When does the well r e^(−r) first bind in the s wave? Pointwise and averaged bounds

Take H = −∇² − g v(r) (ħ = 1, mass ½) in the continuum in three dimensions, with v(r) = r e^(−r). Bound states with ℓ = 0 appear at g = g₁, g₂, …. Write the radial function at zero energy as f/r, and bound g₁ by iterating from f₀ = 1 − e^(−2r). Compare the start 1 − e^(−3r), and the case of v multiplied by e^(−r).

Bounds are rounded outwards (lower ones down, upper ones up), and Temple's parameter ρ is rounded down. Errors and gaps come from the printed numbers.

Let h = Gf be the bounded solution of −h″ = v f with h(0) = 0. G has a positive kernel and eigenvalues 1/gⱼ, so g₁ lies between the extremes of f/Gf for any positive f (Collatz–Wielandt). Put fₙ₊₁ = Gfₙ.

v f₀ = r e^(−r) − r e^(−3r)
f₁ = 52/27 − (2 + r)e^(−r) + (2/27 + r/9)e^(−3r)
f₀/f₁ has its minimum 1/(52/27) = 27/52 ≈ 0.51923 at r = ∞, and has its maximum, from the slopes, 2/(8/9) = 9/4 = 2.25 at r = 0.
v f₁ = 52r e^(−r)/27 − (2r + r²)e^(−2r) + (2r/27 + r²/9)e^(−4r)
f₂ = 1145/384 − (104/27 + 52r/27)e^(−r) + (7/8 + r + r²/4)e^(−2r) − (17/3456 + 5r/432 + r²/144)e^(−4r)
f₁/f₂ has its minimum (52/27)/(1145/384) = 6656/10305 ≈ 0.64590 at r = ∞, and has its maximum, from the slopes, (8/9)/(341/288) = 256/341 ≈ 0.75073 at r = 0.
v f₂ = 1145r e^(−r)/384 − (104r/27 + 52r²/27)e^(−2r) + (7r/8 + r² + r³/4)e^(−3r) − (17r/3456 + 5r²/432 + r³/144)e^(−5r)
f₃ = 17988859/4050000 − (1145/192 + 1145r/384)e^(−r) + (91/54 + 52r/27 + 13r²/27)e^(−2r) − (53/324 + 65r/216 + r²/6 + r³/36)e^(−3r) + (1313/5400000 + 1657r/2160000 + 43r²/54000 + r³/3600)e^(−5r)
f₂/f₃ has its minimum (1145/384)/(17988859/4050000) ≈ 0.67131 at r = ∞, and has its maximum, from the slopes, (341/288)/(466207/270000) = 639375/932414 ≈ 0.68572 at r = 0. Then f₄ is found in the same way, but not written out.

G is symmetric, so aᵢ₊ⱼ = ∫₀^∞ v fᵢ fⱼ dr depends only on i + j, and each aₖ/aₖ₊₁ is a Rayleigh quotient above g₁.
a₀ = 1 − 2/9 + 1/25 = 184/225 ≈ 0.8177778
a₁ = 52/27 − 1/2 − 1/4 − 52/243 + 7/54 + 5/144 − 1/486 − 1/972 = 4367/3888 ≈ 1.123200, a₀/a₁ = 79488/109175 ≈ 0.7280788
a₂ = 9862683/6002500 ≈ 1.643096, a₁/a₂ ≈ 0.6835874
a₃ ≈ 2.4244833, a₂/a₃ ≈ 0.6777097
a₄ ≈ 3.5820612, a₃/a₄ ≈ 0.6768403

Temple's inequality needs a number ρ ≤ g₂. Here Tr G = ∫ r v dr = 2, so g₁ ≤ a₁/a₂ ≤ 0.6836 gives g₂ ≥ 1/(2 − 1/0.6836) ≥ 1.86. With ρ = 1.86, g₁ ≥ (ρaₖ₊₁ − aₖ)/(ρaₖ₊₂ − aₖ₊₁) if the numerator is positive, and k = 0 gives about 1.27137/1.93296. The row for fₙ gives the extremes of fₙ₋₁/fₙ, and then Temple's lower and Rayleigh's upper bound from the unrounded moments up to a₂ₙ, each pair with its relative gap.

iterate | least ratio | greatest | gap/g₁ | Temple | Rayleigh | gap/g₁
f₁ | 0.519 | 2.25 | 256% | 0.657 | 0.6836 | 3.9%
f₂ | 0.645 | 0.751 | 16% | 0.67634 | 0.67685 | 0.075%
f₃ | 0.6713 | 0.6858 | 2.1% | 0.6766739 | 0.6766859 | 0.0018%
f₄ | 0.67579 | 0.6780 | 0.33% | 0.67668178 | 0.676682073 | 0.000043%

A validated node count gives 0.6766819774 < g₁ < 0.6766819775, and g₂ ≈ 4.308. Measured from the middle of that interval, the last step divided the least ratio's error by 6.0 and Rayleigh's by 41. Knowing g₂ ≥ 4.3 would raise Temple's bound at f₂ to 0.6766778, and cut its error from 0.051% to 0.00062%.

Starting instead from f₀ = 1 − e^(−3r):
v f₀ = r e^(−r) − r e^(−4r)
f₁ = 63/32 − (2 + r)e^(−r) + (1/32 + r/16)e^(−4r)
f₀/f₁ has its minimum 1/(63/32) = 32/63 ≈ 0.50794 at r = ∞, and has its maximum, from the slopes, 3/(15/16) = 16/5 = 3.2 at r = 0.
v f₁ = 63r e^(−r)/32 − (2r + r²)e^(−2r) + (r/32 + r²/16)e^(−5r)
f₂ = 7659/2500 − (63/16 + 63r/32)e^(−r) + (7/8 + r + r²/4)e^(−2r) − (11/10000 + 13r/4000 + r²/400)e^(−5r)
f₁/f₂ has its minimum (63/32)/(7659/2500) = 4375/6808 ≈ 0.64263 at r = ∞, and has its maximum, from the slopes, (15/16)/(1221/1000) = 625/814 ≈ 0.76781 at r = 0.
a₀ = 1 − 1/8 + 1/49 = 351/392 ≈ 0.8954082
a₁ = 63/32 − 1/2 − 1/4 − 63/512 + 13/160 + 17/1000 − 1/2048 − 1/4096 = 610929/512000 ≈ 1.193221, a₀/a₁ = 832000/1108723 ≈ 0.7504129
a₂ = 60872351/34992000 ≈ 1.739608, a₁/a₂ ≈ 0.6859137
So a₁/a₂ gives g₁ ≤ 0.6860, an error of 1.4% instead of 1.0%, and f₁/f₂ lies between 0.642 and 0.768, a gap of 19% instead of 16%.

For v multiplied by e^(−r), from f₀ = 1 − e^(−2r):
v f₀ = r e^(−2r) − r e^(−4r)
f₁ = 7/32 − (1/4 + r/4)e^(−2r) + (1/32 + r/16)e^(−4r)
f₀/f₁ has its minimum 1/(7/32) = 32/7 ≈ 4.5714 at r = ∞, and has its maximum, from the slopes, 2/(3/16) = 32/3 ≈ 10.667 at r = 0.
v f₁ = 7r e^(−2r)/32 − (r/4 + r²/4)e^(−4r) + (r/32 + r²/16)e^(−6r)
f₂ = 575/13824 − (7/128 + 7r/128)e^(−2r) + (7/512 + r/32 + r²/64)e^(−4r) − (1/1728 + 7r/3456 + r²/576)e^(−6r)
f₁/f₂ has its minimum (7/32)/(575/13824) = 3024/575 ≈ 5.2591 at r = ∞, and has its maximum, from the slopes, (3/16)/(113/3456) = 648/113 ≈ 5.7345 at r = 0.
a₀ = 1/4 − 1/8 + 1/36 = 11/72 ≈ 0.1527778
a₁ = 7/128 − 15/512 − 1/128 + 1/128 + 5/1728 − 1/2048 − 1/4096 = 3047/110592 ≈ 0.02755172, a₀/a₁ = 1536/277 ≈ 5.545126
a₂ ≈ 0.0050717113, a₁/a₂ = 30470000/5608907 ≈ 5.432431
a₃ ≈ 0.00093637064, a₂/a₃ ≈ 5.416350
a₄ ≈ 0.00017295659, a₃/a₄ ≈ 5.413906
Tr G = 1/4 = 0.25 and g₁ ≤ a₁/a₂ ≤ 5.433 allow ρ = 15.1. Temple's quotient at f₂ is about 0.009067485/0.001675274, so the moments give 5.41253 ≤ g₁ ≤ 5.41391, while f₁/f₂ lies between 5.25 and 5.74. These gaps are 0.025% and 9.1% of the node count's g₁ ≈ 5.413.